Charge transfer with three strictly correlated electrons on 9 sites of a square lattice

A finite lattice model has three electrons, at most one per site. The sites are A (0,0), B (1,0), C (2,0), D (0,1), E (1,1), F (2,1), G (1,2), H (2,2), J (3,2):

  A B C
  D E F
    G H J

The softened Coulomb pair energy 240/(r + 2) is rounded to w = 80, 70, 60, 57, 50, 46, 43 at squared distances r² = 1, 2, 4, 5, 8, 10, 13. For 0 ≤ x ≤ 0.6 the mean occupations are ρ = A 0.4, B 0.1 + x, C 0.2, D 0.7 − x, E 0.4, F 0.3, G 0.6 − x, H 0.3, J x. A plan is a mixture of configurations (lists of occupied sites) with these means, and V(x) is the least mean repulsion of any plan.

The pair energies are
   B  C  D  E  F  G  H  J
A 80 60 80 70 57 57 50 43
B    80 70 80 70 60 57 50
C       57 70 80 57 60 57
D          80 60 70 57 46
E             80 80 70 57
F                70 80 70
G                   80 60
H                      80

Lower bounds. For a potential u on the sites, let c be the least of repulsion minus summed u over the 84 configurations. Averaging over a plan gives V(x) ≥ c + Σ u_i ρ_i(x), a line of slope u_B + u_J − u_D − u_G. Each u below is optimal at the stated x, and a configuration that attains c is in brackets.
1. At x = 0, u = (38, 37, 21, 55, 61, 37, 41, 24, 0) has c = 197 − 130 = 67 (ADF) and Σuρ = 128.9 − 59x, so V ≥ 195.9 − 59x.
2. At x = 0.6, u = (14, 34, 17, 10, 31, 34, 10, 17, 0) has c = 187 − 65 = 122 (ABH) and Σuρ = 53.1 + 14x, so V ≥ 175.1 + 14x.
3. Lines 1 and 2 cross at x ≈ 0.28, where u = (17, 33, 23, 30, 52, 36, 30, 20, 0) has c = 190 − 89 = 101 (AEH) and Σuρ = 91.3 − 27x, so V ≥ 192.3 − 27x.
4. Lines 1 and 3 cross at x ≈ 0.11, where u = (25, 39, 23, 39, 59, 37, 37, 21, 0) has c = 190 − 105 = 85 (AEH) and Σuρ = 109 − 37x, so V ≥ 194 − 37x.
5. Lines 2 and 3 cross at x ≈ 0.42, where u = (10, 27, 17, 14, 35, 34, 14, 18, 0) has c = 170 − 45 = 125 (ACH) and Σuρ = 57.9 − x, so V ≥ 182.9 − x.
6. Lines 1 and 4 cross at x ≈ 0.09, where u = (36, 37, 21, 52, 59, 37, 39, 23, 0) has c = 197 − 125 = 72 (ADF) and Σuρ = 123.7 − 54x, so V ≥ 195.7 − 54x.
7. Lines 3 and 4 cross at x = 0.17, where u = (21, 37, 23, 34, 56, 36, 34, 20, 0) has c = 190 − 97 = 93 (AEH) and Σuρ = 100.1 − 31x, so V ≥ 193.1 − 31x.
8. Lines 3 and 5 cross at x ≈ 0.36, where u = (20, 37, 27, 24, 47, 36, 24, 20, 0) has c = 174 − 71 = 103 (ACG) and Σuρ = 83.9 − 11x, so V ≥ 186.9 − 11x.
9. Lines 2 and 5 cross at x = 0.52, where u = (17, 34, 17, 13, 34, 34, 13, 17, 0) has c = 187 − 68 = 119 (ABH) and Σuρ = 59.4 + 8x, so V ≥ 178.4 + 8x.
10. Lines 1 and 6 cross at x = 0.04, where u = (37, 37, 21, 53, 60, 37, 40, 23, 0) has c = 197 − 127 = 70 (ADF) and Σuρ = 125.8 − 56x, so V ≥ 195.8 − 56x.
11. Lines 3 and 8 cross at x ≈ 0.34, where u = (20, 37, 27, 30, 53, 36, 30, 20, 0) has c = 174 − 77 = 97 (ACG) and Σuρ = 94.1 − 23x, so V ≥ 191.1 − 23x.

Upper bounds. At both ends, and wherever the highest line changes, a plan attains it:
x = 0: 0.2 AEH + 0.2 CDG + 0.2 DFG + 0.1 ADF + 0.1 AEG + 0.1 BDG + 0.1 DEH costs 0.2·190 + 0.2·184 + 0.2·200 + 0.1·197 + 0.1·207 + 0.1·200 + 0.1·207 = 195.9.
Lines 1 and 10, x = 0.1/3 = 1/30: 0.3 AEH + 0.2 CDG + 0.2 DFG + 2/15 BDG + 1/15 ADF + 1/30 AEG + 1/30 DEF + 1/30 DEJ costs 0.3·190 + 0.2·184 + 0.2·200 + (2/15)·200 + (1/15)·197 + (1/30)·207 + (1/30)·220 + (1/30)·183 = 2909/15.
Lines 10 and 6, x = 0.1/2 = 0.05: 0.3 AEH + 0.2 CDG + 0.15 BDG + 0.15 DFG + 0.05 ADF + 0.05 AFG + 0.05 DEF + 0.05 DEJ costs 0.3·190 + 0.2·184 + 0.15·200 + 0.15·200 + 0.05·197 + 0.05·184 + 0.05·220 + 0.05·183 = 193.
Lines 6 and 4, x = 1.7/17 = 0.1: 0.2 AEH + 0.2 AFG + 0.2 CDG + 0.1 BDG + 0.1 BDH + 0.1 DEF + 0.1 DEJ costs 0.2·190 + 0.2·184 + 0.2·184 + 0.1·200 + 0.1·184 + 0.1·220 + 0.1·183 = 190.3.
Lines 4 and 7, x = 0.9/6 = 0.15: 0.2 AEH + 0.2 AFG + 0.2 CDG + 0.15 DEJ + 0.1 BDF + 0.1 BDH + 0.05 BEG costs 0.2·190 + 0.2·184 + 0.2·184 + 0.15·183 + 0.1·200 + 0.1·184 + 0.05·220 = 188.45.
Lines 7 and 3, x = 0.8/4 = 0.2: 0.2 AEH + 0.2 CDG + 0.1 AEJ + 0.1 AFG + 0.1 BDF + 0.1 BDH + 0.1 BFG + 0.1 DEJ costs 0.2·190 + 0.2·184 + 0.1·170 + 0.1·184 + 0.1·200 + 0.1·184 + 0.1·200 + 0.1·183 = 186.9.
Lines 3 and 11, x = 1.2/4 = 0.3: 0.3 AEJ + 0.2 BFG + 0.1 AEH + 0.1 BDF + 0.1 BDH + 0.1 CDG + 0.1 CDH costs 0.3·170 + 0.2·200 + 0.1·190 + 0.1·200 + 0.1·184 + 0.1·184 + 0.1·174 = 184.2.
Lines 11 and 8, x = 4.2/12 = 0.35: 0.3 AEJ + 0.2 BFG + 0.15 CDH + 0.1 BDF + 0.1 BDH + 0.05 ACG + 0.05 AEH + 0.05 BEJ costs 0.3·170 + 0.2·200 + 0.15·174 + 0.1·200 + 0.1·184 + 0.05·174 + 0.05·190 + 0.05·187 = 183.05.
Lines 8 and 5, x = 4/10 = 0.4: 0.3 AEJ + 0.2 BFG + 0.1 ACH + 0.1 BDF + 0.1 BDH + 0.1 BEJ + 0.1 CDH costs 0.3·170 + 0.2·200 + 0.1·170 + 0.1·200 + 0.1·184 + 0.1·187 + 0.1·174 = 182.5.
Lines 5 and 9, x = 4.5/9 = 0.5: 0.3 BEJ + 0.2 ACH + 0.1 AEJ + 0.1 AFH + 0.1 BDF + 0.1 BDJ + 0.1 BFG costs 0.3·187 + 0.2·170 + 0.1·170 + 0.1·187 + 0.1·200 + 0.1·166 + 0.1·200 = 182.4.
Lines 9 and 2, x = 3.3/6 = 0.55: 0.4 BEJ + 0.2 ACH + 0.1 AFJ + 0.1 BDF + 0.05 ABH + 0.05 AFH + 0.05 BDJ + 0.05 BFG costs 0.4·187 + 0.2·170 + 0.1·170 + 0.1·200 + 0.05·187 + 0.05·187 + 0.05·166 + 0.05·200 = 182.8.
x = 0.6: 0.4 BEJ + 0.2 ACH + 0.1 ABH + 0.1 AFJ + 0.1 BDF + 0.1 BFJ costs 0.4·187 + 0.2·170 + 0.1·187 + 0.1·170 + 0.1·200 + 0.1·190 = 183.5.
Mixing neighbouring plans attains it in between, so V is exact throughout. Its greatest sag below its end-to-end chord is 5.62, and relative to that the largest gap was 98% with 2 lines, 27% with 3 or 4, 6.8% with 5 to 7, 3.2% with 8 and 2.7% with 9 or 10.

At a kink two potentials are optimal, so their difference stops a combination of counts n from fluctuating:
x | slope | in every optimal plan
1/30 | −59 → −56 | n(BCFJ) − n(D) = 0
0.05 | −56 → −54 | n(ADEG) = 2
0.1 | −54 → −37 | 2n(BC) − 2n(GH) − 11n(A) − 13n(D) = −13, and also n(AD) = 1
0.15 | −37 → −31 | 3n(CJ) + 2n(FH) + n(B) − n(A) − 2n(D) = 1, and also n(ABCJ) = 1
0.2 | −31 → −27 | n(CFHJ) = 1
0.3 | −27 → −23 | 4n(BC) + 3n(A) + n(E) = 4, and also n(ABC) = 1
0.35 | −23 → −11 | n(DEG) = 1
0.4 | −11 → −1 | 5n(J) + 4n(FH) − n(E) = 4, and also n(FHJ) = 1
0.5 | −1 → 8 | 8n(AB) + n(CFJ) = 9
0.55 | 8 → 14 | n(ADEG) = 1
For any bias b between −54 and −37, V(x) − bx is least at x = 0.1.